A Delsarte–Yudin test of the axes through an eigenspace embedding of the dual polar graph of O⁺(6, 2) as a ground state of 1/(r² + 1) on ℝP¹³

N = 30 undirected axes in ℝ¹⁴ act as classical particles. Two at an angle θ have the distance r = sin θ. The energy E sums 1/(r² + 1) over all 435 pairs, and E₀ is its minimum. The candidate is the axes through the vertices of the dual polar graph of O⁺(6, 2), which is distance-regular with intersection array {7, 6, 4; 1, 3, 7}, projected on the eigenspace −2 of its adjacency matrix and normalized.

Bounds are rounded outwards (lower ones down, upper ones up). Unlike other decimals, differences from a bound (also as percentages) use its printed value.

A vertex has 7, 14, 8 others at graph distances 1, 2, 3. The eigenvalue equation for the inner products t_i at distance i reads 7t₁ = −2, 1 + 6t₂ = −2t₁, 3t₁ + 4t₃ = −2t₂, so they are −2/7, −1/14, 1/4. Their squares sum to 15/7 over all vertices, which confirms the dimension 30/(15/7) = 14. For axes these inner products are squared.

With t = cos²θ, a pair has f(t) = 1/(2 − t). The zonal polynomials of ℝP¹³ are P₁ = (14t − 1)/13, P₂ = (96t² − 32t + 1)/65, P₃ = (528t³ − 360t² + 54t − 1)/221, P₄ = (18304t⁴ − 19712t³ + 6160t² − 560t + 7)/4199, P₅ = (36608t⁵ − 54912t⁴ + 27456t³ − 5280t² + 330t − 3)/4199, … Decimals are calculated from unrounded values, and then rounded.
t | partners n | f | P₁ | P₂ | P₃ | P₄ | P₅
1/196 | 14 | 196/391 | −1/14 | 31/2401 | −0.0033203 | 0.0010242 | −0.00034536
1/16 | 8 | 16/31 | −1/104 | −1/104 | 281/56576 | −4337/2149888 | 0.00069068
4/49 | 7 | 49/94 | 1/91 | −467/31213 | 0.0058660 | −0.0018040 | 0.00032947
So E/N = ½ Σ n f = 7.3979356. The candidate's structure factors S_k = 1 + Σ n P_k are S₁ = 0, S₂ = 4455/4459, S₃ = 1.0343, S₄ = 0.98557, S₅ = 1.0030, so it's a 1-design. Any configuration's S_k are sums of squares, and for h = Σ c_k P_k,
2E/N = 30c₀ − h(1) + Σ n (f − h) + Σ_(k≥1) c_k S_k.
A bound needs h ≤ f and c₁, c₂, … ≥ 0.

Interpolating f at its own 1/196, 1/196, 1/16, 1/16, 4/49, 4/49 gives Newton coefficients 196/391, 38416/152881, 0.12969311, 0.066938381, 0.034893411, 0.018189119, and h = 0.51981381 + 0.28003342 P₁ + 0.12465598 P₂ + 0.046705828 P₃ + 0.013358853 P₄ + 0.0020863229 P₅. It proves E₀/N ≥ 7.30388, and misses the candidate by (c₂S₂ + c₃S₃ + c₄S₄ + c₅S₅)/2 ≈ 0.0941.

With S₁ = 0 the 29 partners have the mean t = 8/203, so Jensen's inequality suggests a tangent nearby. At t = 1/25, f = 25/49 and f′ = 625/2401, so the tangent is h = 17425/33614 + (8125/33614) P₁. The slack f − h = (625/2401)(t − 1/25)²/(2 − t) is nonnegative on [0, 1). Hence E₀/N ≥ (30c₀ − h(1))/2 = (30 × 17425/33614 − 1825/2401)/2, and
7.39572 ≤ E₀/N ≤ 7.39794.

These bounds differ by 0.00222, which is 1.6% of the 0.139 saved over random positions. Of the slack, 50.4% comes from t = 1/196, 12.3% from t = 1/16 and 37.3% from t = 4/49. The candidate is not a ground state: numerical descent reaches a verified E/N ≤ 7.39607, which is below the candidate's E/N by 0.00187, or 84% of the gap. So 7.39572 ≤ E₀/N ≤ 7.39607.